A moment hierarchy for spins 1 and 3/2 on a pentagonal gyrobicupola

Sites 1…10 have spin s = 1; sites 11…20 have spin s = 3/2. H = Σ J Sᵢ·Sⱼ over 40 bonds:
J = 1 on 1–11, 1–20, 2–11, 2–16, 3–12, 3–16, 4–12, 4–17, 5–13, 5–17, 6–13, 6–18, 7–14, 7–18, 8–14, 8–19, 9–15, 9–19, 10–15, 10–20
J = −1 on the path 1–2–…–10, the path 11–12–…–15, the path 16–17–…–20, 1–10, 11–15, 16–20
It has 6.2×10¹⁰ states and 20 site symmetries. Enclose its ground-state energy E₀.

Bounds are rounded outwards (lower ones down, upper ones up). Gaps and percentages come from the printed bounds.

Luttinger–Tisza. As a matrix, J + diag(μ) ⪰ 0 for μ = 4.74 on {1…10} and 3.46 on {11…20}. Then H + ½Σ μSᵢ² is a sum of squares, and E₀ ≥ −½Σ μ s(s+1) = −½(10×4.74×2 + 10×3.46×3.75) ≥ −112.275. With s² instead, unentangled states have ⟨H⟩ ≥ −62.625.

Or split H into solvable pieces and their symmetry images, and add up the minima. S(A) sums the spins on the sites A:
  S₁·S(11,20) ≥ −1×(3 + 1) = −4 [10 images]
  −S₁·S₂ ≥ −1×1 = −1; likewise S₁·S₁₀, S₂·S₃, S₃·S₄, S₄·S₅, S₅·S₆, S₆·S₇, S₇·S₈, S₈·S₉ and S₉·S₁₀
  −S₁₁·S₁₂ ≥ −(3/2)×(3/2) = −2.25 [10 images]
So E₀ ≥ −10×4 − 10×1 − 10×2.25 = −72.5. Luttinger–Tisza's optimum would make −S₁₁·S₁₂ ≈ −3.8, below its minimum.

From above, couple spins of sizes a and b to c (a ⊗ b → c), step by step. In a coupled state Sᵢ acts as gᵢS(A) (projection theorem), with g = 1 at first. Joining A to B adds the energy K times the product S(A)·S(B), where K = Σ J gᵢgⱼ over the bonds between them:
  Align S(1…10) to 10: g = 1/10, inner bonds −10×1×1 = −10.
  Align S(11…20) to 15: g = 1/10, inner bonds −10×1×2.25 = −22.5.
  S(1…10) with S(11…20), 10 ⊗ 15 → 5: product (30 − 110 − 240)/2 = −160, K = 20×1×(1/10)×(1/10) = 0.2, energy −32.
So E₀ ≤ −10 − 22.5 − 32 = −64.5, with S = 5.

Matrix-product states of spin 5 keeping 10, 30, 100 and 300 multiplets (20 s) certify E₀ ≤ −67.394, −67.541, −67.551 and −67.551. From below, minimize ⟨H⟩ over moments that obey ⟨O†O⟩ ≥ 0 for O in a growing span of operators, and two commutator conditions that any ground state meets. Quadratics are Sᵢ·Sⱼ, Sᵢ×Sⱼ and the symmetric traceless tensors SᵢᵃSⱼᵇ (also with i = j). Gaps are relative to the best trial energy, −67.551:
  the identity and the 20 spins, which is Luttinger–Tisza with the best μ (15 moments, <0.1 s): E₀ ≥ −112.273, gap 66%
  + quadratics on the 40 bonds (200 moments, 0.2 s): E₀ ≥ −68.831, gap 1.9%
  + quadratics on 110 pairs within distance 2 (766 moments, 2 s): E₀ ≥ −67.882, gap 0.49%
  + quadratics on all 190 pairs (1002 moments, 7 s): E₀ ≥ −67.724, gap 0.26%
  + ⟨[H, Sᵢ·Sⱼ×Sₖ]⟩ = 0 (1002 moments, 5 s): E₀ ≥ −67.716, gap 0.24%
  + ⟨[O†, [H, O]]⟩ ≥ 0 (1002 moments, 12 s): E₀ ≥ −67.692, gap 0.21%
  + Sᵢ(Sⱼ·Sₖ) and Sᵢ·Sⱼ×Sₖ on connected sites (4886 moments, 77 s): E₀ ≥ −67.569, gap 0.027%
So −3.3785 ≤ E₀/20 ≤ −3.3775. Entanglement gains at least −62.625 + 67.551 = 4.926, and the enclosure's width, 0.018, is 0.37% of that.

The quadratics gain 44.549 in reaching −67.724. That bound falls to −71.042 (7% of the gain lost) without Sᵢ·Sⱼ, falls to −86.674 (43% of the gain lost) without Sᵢ×Sⱼ and barely changes without the tensors.

Uncertified mean ⟨Sᵢ·Sⱼ⟩ in the last relaxation (trial state in brackets), for 120 of the 190 pairs:
  distance 1: 0.97 (0.97) on 10 pairs like 1–2, −1.83 (−1.83) on 20 pairs like 1–11, 2.13 (2.13) on 10 pairs like 11–12
  distance 2: 0.92 (0.92) on 10 pairs like 1–3, −1.43 (−1.43) on 20 pairs like 1–12, −1.50 (−1.50) on 20 pairs like 1–15, 2.06 (2.06) on 10 pairs like 11–13
  distance 3: 0.89 (0.89) on 10 pairs like 1–4
  distance 4: 0.87 (0.87) on 10 pairs like 1–5
The pieces' gap of 7.3% arises as the trial state's unrounded correlations give S₁·S(11,20) ≈ −3.66 against −4, −S₁·S₂ ≈ −0.97 against −1 and −S₁₁·S₁₂ ≈ −2.13 against −2.25.

With ⟨H⟩ at most the trial energy, quadratics and commutators certify that in any ground state ⟨Sᵢ·Sⱼ⟩, averaged over the 10 pairs like 1–2, is in [0.95, 0.98], out of [−2, 1]. Likewise 29.1 ≤ S(S+1) ≤ 31.7, so the total spin is 5. As no loop is frustrated, Lieb–Mattis agrees.